Sharing out the kinetic energy in He₄H₂⁹⁺ as a piece of the simple cubic lattice

Nuclei 1–6, of charges 2, 1, 2, 2, 2, 1, are fixed at (0,0,1), (0,1,1), (1,1,1), (2,1,1), (3,1,0) and (3,1,1), in units of 0.6. An electron in ℝ³, at distances r₁, …, r₆ from them, has H = −½Δ − 2/r₁ − 1/r₂ − 2/r₃ − 2/r₄ − 2/r₅ − 1/r₆ in atomic units. How well do fragments of fewer than 6 nuclei bound its ground energy E from below?

Bounds are rounded outwards (lower ones down, upper ones up). Gaps, and the percentages of them closed, come from the printed bounds.

The point group C₂ makes the sites within {1,5}, {2,6} and {3,4} equivalent. The distances are
site | to 1 | to 2 | to 3 | to 4 | to 5 | to 6
1 | 0 | 0.6 | 0.849 | 1.34 | 1.99 | 1.90
2 | 0.6 | 0 | 0.6 | 1.2 | 1.90 | 1.8
3 | 0.849 | 0.6 | 0 | 0.6 | 1.34 | 1.2

If H is an average of Hamiltonians with charges on fewer sites, E is at least the average of their ground energies, since H's ground state is a trial state for each of these fragments. If each fragment's weight is shared among its images under C₂, it's enough to match the total charges 4 on {1,5}, 2 on {2,6} and 4 on {3,4}. Single atoms do best with charge 10 each and the weights 2/5, 1/5 and 2/5, which gives E ≥ −50. For more sites, a search with linear programs picks weights, and charges in steps of 0.5. Beyond pairs it skips some sets of sites, favouring the most spread out. Pairs are certified in spheroidal coordinates, larger fragments by Birman–Schwinger.

With nearest-neighbour pairs:
−½Δ − 6/r₁ − 3/r₂ (sites 0.6 apart) ≥ −23.16, weight 2/3
−½Δ − 6/r₃ − 6/r₄ (sites 0.6 apart) ≥ −30.08, weight 1/3
The charges add up: (2/3)(6) = 4 on {1,5}; (2/3)(3) = 2 on {2,6}; (1/3)(12) = 4 on {3,4}. So E ≥ −(2/3)(23.16) − (1/3)(30.08) ≥ −25.47.

With all pairs:
−½Δ − 5/r₁ − 5/r₄ (sites 1.34 apart) ≥ −16.41, weight 4/5
−½Δ − 5/r₂ − 5/r₆ (sites 1.8 apart) ≥ −15.31, weight 1/5
The charges add up: (4/5)(5) = 4 on {1,5}; (1/5)(10) = 2 on {2,6}; (4/5)(5) = 4 on {3,4}. So E ≥ −(4/5)(16.41) − (1/5)(15.31) ≥ −16.19.

With triples:
−½Δ − 4/r₁ − 3/r₃ − 3.5/r₄ (sites 0.849, 1.34, 0.6 apart) ≥ −15.92, weight 35/138
−½Δ − 3/r₁ − 3.5/r₃ − 4/r₅ (sites 0.849, 1.99, 1.34 apart) ≥ −13.01, weight 25/138
−½Δ − 3/r₁ − 3/r₃ − 3.5/r₆ (sites 0.849, 1.90, 1.2 apart) ≥ −11.45, weight 12/23
−½Δ − 3.5/r₁ − 3.5/r₃ − 4/r₆ ≥ −14.14, weight 1/23
The charges add up: (35/138)(4) + (25/138)(7) + (12/23)(3) + (1/23)(3.5) = 4 on {1,5}; (12/23)(3.5) + (1/23)(4) = 2 on {2,6}; (35/138)(6.5) + (25/138)(3.5) + (12/23)(3) + (1/23)(3.5) = 4 on {3,4}. So E ≥ −(35/138)(15.92) − (25/138)(13.01) − (12/23)(11.45) − (1/23)(14.14) ≥ −12.99.

With quadruples:
−½Δ − 3/r₁ − 2/r₃ − 2/r₄ − 3/r₅ (sites 0.849, 1.34, 1.99, 0.6, 1.34, 0.849 apart) ≥ −11.51, weight 2/3
−½Δ − 3/r₂ − 2/r₃ − 2/r₄ − 3/r₆ (sites 0.6, 1.2, 1.8, 0.6, 1.2, 0.6 apart) ≥ −12.90, weight 1/3
The charges add up: (2/3)(6) = 4 on {1,5}; (1/3)(6) = 2 on {2,6}; (2/3)(4) + (1/3)(4) = 4 on {3,4}. So E ≥ −(2/3)(11.51) − (1/3)(12.90) ≥ −11.98.

All 6 nuclei together, with 10 Sturmian shells each, give −11.691 ≤ E ≤ −11.659 in 1.1 s. Gaps are measured from −11.659.
fragments | site sets tried | lower | gap/(−E) | previous gap closed | added time
atoms | 3 | −50 | 329% | – | –
nearest-neighbour pairs | 3 | −25.47 | 118% | 64% | 0.3 s
all pairs | 9 | −16.19 | 39% | 67% | 0.3 s
triples | 8 | −12.99 | 11% | 71% | 11 s
quadruples | 7 | −11.98 | 2.8% | 76% | 19 s

By weight, the chosen pairs are 1.43 apart, against 1.16 over all 15 pairs. Searching again without one pair and its equivalents takes −16.19 to −17.36 for {1,4} and −16.28 for {2,6}. The pair bound lets each fragment choose its own state, with these uncertified moments:
state | ⟨−½Δ⟩ | ⟨1/r⟩ at 1,5 | ⟨1/r⟩ at 2,6 | ⟨1/r⟩ at 3,4
{1,4}, charges 5, 5 | 11.8 | 2.82 | – | 2.82
{2,6}, charges 5, 5 | 12.3 | – | 2.76 | –
all 6 | 3.6 | 1.03 | 1.21 | 2.18
On average they pay 11.9 of kinetic energy for 28.1 of attraction, where the real state pays 3.6 for 15.3.

The nuclei repel by at least 43.39, so the −25.47 from nearest-neighbour pairs, unlike the atoms' bound, puts this geometry above −2, the energy of He⁺ and 5 distant bare nuclei.